A sum of squares for a p-wave superconductor on a graph of five sites and five bonds

The c are fermion operators, and n = c†c. The number of particles is free. Enclose the lowest eigenvalue E₀ of
  (a) H = −2n₃ + (c₂c₁ + c₃c₂ + c₄c₂ + c₄c₃ + c₅c₄ − 3c†₁c₂ − c†₂c₃ − c†₂c₄ − c†₃c₄ − 3c†₄c₅ + h.c.)
  (b) H = n₃ + (c₂c₁ + c₃c₂ + c₄c₂ + c₄c₃ + c₅c₄ − c†₁c₂ − c†₂c₃ − c†₂c₄ − c†₃c₄ − c†₄c₅ + h.c.)

Bounds are rounded outwards (lower ones down, upper ones up). Unless stated otherwise, percentages come from the rounded numbers as printed.

(a) The aim is to write the energy as a constant plus squares A†A, whose means cannot be negative. H is unchanged by complex conjugation. Average the ground state over the group that this generates, and write ≃ between operators that then have equal means. Then H ≃ −2n₃ + 2c₂c₁ + 2c₃c₂ + 2c₄c₂ + 2c₄c₃ + 2c₅c₄ − 6c†₁c₂ − 2c†₂c₃ − 2c†₂c₄ − 2c†₃c₄ − 6c†₄c₅. Take
  A₁ = c₃ − 2c₄ + 2c₅ − c†₃ + 2c†₄ + 2c†₅
    A₁†A₁ = 9 + (4c₅c₃ − 8c₅c₄ + 4c†₃c₅ − 8c†₄c₅ + h.c.) ≃ 9 + 8c₅c₃ − 16c₅c₄ + 8c†₃c₅ − 16c†₄c₅
  A₂ = c₁ − c₂ + c†₁ + c†₂
    A₂†A₂ = 2 + (2c₂c₁ − 2c†₁c₂ + h.c.) ≃ 2 + 4c₂c₁ − 4c†₁c₂
  A₃ = 3c₂ − 3c₄ + c₅ + 3c†₂ + 6c†₃ + 3c†₄ + c†₅
    A₃†A₃ = 55 − 36n₃ + (18c₃c₂ + 18c₄c₂ + 18c₄c₃ − 6c₅c₃ − 6c₅c₄ − 18c†₂c₃ − 18c†₂c₄ − 18c†₃c₄ − 6c†₃c₅ − 6c†₄c₅ + h.c.) ≃ 55 − 36n₃ + 36c₃c₂ + 36c₄c₂ + 36c₄c₃ − 12c₅c₃ − 12c₅c₄ − 36c†₂c₃ − 36c†₂c₄ − 36c†₃c₄ − 12c†₃c₅ − 12c†₄c₅
  A₄ = c₄ − c₅ + c†₄ + c†₅
    A₄†A₄ = 2 + (2c₅c₄ − 2c†₄c₅ + h.c.) ≃ 2 + 4c₅c₄ − 4c†₄c₅
Let W = 3A₁†A₁ + 18A₂†A₂ + 2A₃†A₃ + 36A₄†A₄, and compare it with the energy term by term:
operator | coefficient in W | in 36H
c†₁c₂ | 18·(−4) = −72 | −216
c†₂c₃ | 2·(−36) = −72 | −72
c†₂c₄ | 2·(−36) = −72 | −72
c†₃c₄ | 2·(−36) = −72 | −72
c†₄c₅ | 3·(−16) + 2·(−12) + 36·(−4) = −216 | −216
c₂c₁ | 18·4 = 72 | 72
c₃c₂ | 2·36 = 72 | 72
c₄c₂ | 2·36 = 72 | 72
c₄c₃ | 2·36 = 72 | 72
c₅c₄ | 3·(−16) + 2·(−12) + 36·4 = 72 | 72
n₃ | 2·(−36) = −72 | −72
c†₃c₅ | 3·8 + 2·(−12) = 0 | 0
c₅c₃ | 3·8 + 2·(−12) = 0 | 0
1 | 3·9 + 18·2 + 2·55 + 36·2 = 245 | 0
So 36H ≃ W − 245 − 144c†₁c₂. As ⟨W⟩ ≥ 0 and products of n's have means in [0, 1] and the other terms in [−½, ½], E₀ ≥ (−245 − 72)/36 = −317/36 ≥ −8.8056.

For an upper bound, take the state (unnormalized; a ket lists its sites' occupations, and its own creation operators stand in the order of those sites):
  |10000⟩ + |01000⟩ + |00010⟩ + |00001⟩ − |11010⟩ − |11001⟩ − 4|10110⟩ − 4|10101⟩ − |10011⟩ − 4|01110⟩ − 4|01101⟩ − |01011⟩ on sites 1, 2, 3, 4 and 5, with ⟨c†₁c₂⟩ = ⟨c†₄c₅⟩ = 17/36, ⟨c†₂c₃⟩ = ⟨c†₃c₄⟩ = 1/9, ⟨c†₂c₄⟩ = 1/36, ⟨c₂c₁⟩ = ⟨c₄c₂⟩ = ⟨c₅c₄⟩ = −1/36, ⟨c₃c₂⟩ = ⟨c₄c₃⟩ = −1/9, ⟨n₃⟩ = 8/9
This gives −12·(17/36) − 4·(1/9) − 2·(1/36) = −37/6 from the hopping, 6·(−1/36) + 4·(−1/9) = −11/18 from the pairing and −2·(8/9) = −16/9 from the site terms. So ⟨H⟩ = −77/9 ≤ −8.5555.

Hence −8.8056 ≤ E₀ ≤ −8.5555, a gap of 3.7% of the energy that the trial state gains by hopping and pairing (6.778). Numerically (uncertified) E₀ ≈ −8.6039, so the lower bound has 81% of the slack. Of the unrounded lower bound's slack in the ground state, in shares rounded to add up, the squares in turn hold 4%, 0%, 32%, 0%, and the leftover terms 64%.

(b) Average as before. Then H ≃ n₃ + 2c₂c₁ + 2c₃c₂ + 2c₄c₂ + 2c₄c₃ + 2c₅c₄ − 2c†₁c₂ − 2c†₂c₃ − 2c†₂c₄ − 2c†₃c₄ − 2c†₄c₅. Take
  A₁ = c₂ − c₄ + c†₂ + c†₃ + c†₄
    A₁†A₁ = 3 − n₃ + (c₃c₂ + 2c₄c₂ + c₄c₃ − c†₂c₃ − 2c†₂c₄ − c†₃c₄ + h.c.) ≃ 3 − n₃ + 2c₃c₂ + 4c₄c₂ + 2c₄c₃ − 2c†₂c₃ − 4c†₂c₄ − 2c†₃c₄
  A₂ = c₄ − c₅ + c†₄ + c†₅
    A₂†A₂ = 2 + (2c₅c₄ − 2c†₄c₅ + h.c.) ≃ 2 + 4c₅c₄ − 4c†₄c₅
  A₃ = c₁ − c₂ + c†₁ + c†₂
    A₃†A₃ = 2 + (2c₂c₁ − 2c†₁c₂ + h.c.) ≃ 2 + 4c₂c₁ − 4c†₁c₂
  A₄ = c₂ − 4c₃ + c₄ + c†₂ − c†₄
    A₄†A₄ = 2 + 16n₃ + (4c₃c₂ − 2c₄c₂ + 4c₄c₃ − 4c†₂c₃ + 2c†₂c₄ − 4c†₃c₄ + h.c.) ≃ 2 + 16n₃ + 8c₃c₂ − 4c₄c₂ + 8c₄c₃ − 8c†₂c₃ + 4c†₂c₄ − 8c†₃c₄
Let W = 6A₁†A₁ + 5A₂†A₂ + 5A₃†A₃ + A₄†A₄:
operator | in W | in 10H
c†₁c₂ | 5·(−4) = −20 | −20
c†₂c₃ | 6·(−2) − 8 = −20 | −20
c†₂c₄ | 6·(−4) + 4 = −20 | −20
c†₃c₄ | 6·(−2) − 8 = −20 | −20
c†₄c₅ | 5·(−4) = −20 | −20
c₂c₁ | 5·4 = 20 | 20
c₃c₂ | 6·2 + 8 = 20 | 20
c₄c₂ | 6·4 − 4 = 20 | 20
c₄c₃ | 6·2 + 8 = 20 | 20
c₅c₄ | 5·4 = 20 | 20
n₃ | 6·(−1) + 16 = 10 | 10
1 | 6·3 + 5·2 + 5·2 + 2 = 40 | 0
So 10H ≃ W − 40. As ⟨W⟩ ≥ 0, E₀ ≥ −4.

For an upper bound, take the state:
  |10000⟩ + |01000⟩ + |00010⟩ + |00001⟩ − |11010⟩ − |11001⟩ − |10011⟩ − |01011⟩ on sites 1, 2, 3, 4 and 5, with ⟨c†₁c₂⟩ = ⟨c†₂c₄⟩ = ⟨c†₄c₅⟩ = 1/4, ⟨c†₂c₃⟩ = ⟨c†₃c₄⟩ = ⟨c₃c₂⟩ = ⟨c₄c₃⟩ = ⟨n₃⟩ = 0, ⟨c₂c₁⟩ = ⟨c₄c₂⟩ = ⟨c₅c₄⟩ = −1/4
This gives −6·(1/4) = −3/2 from the hopping, 6·(−1/4) = −3/2 from the pairing and 0 from the site terms. So ⟨H⟩ = −3.

Hence −4 ≤ E₀ ≤ −3, a gap of 33% of the energy that the trial state gains by hopping and pairing (3). Numerically E₀ ≈ −4.0000, so the upper bound has all of the slack.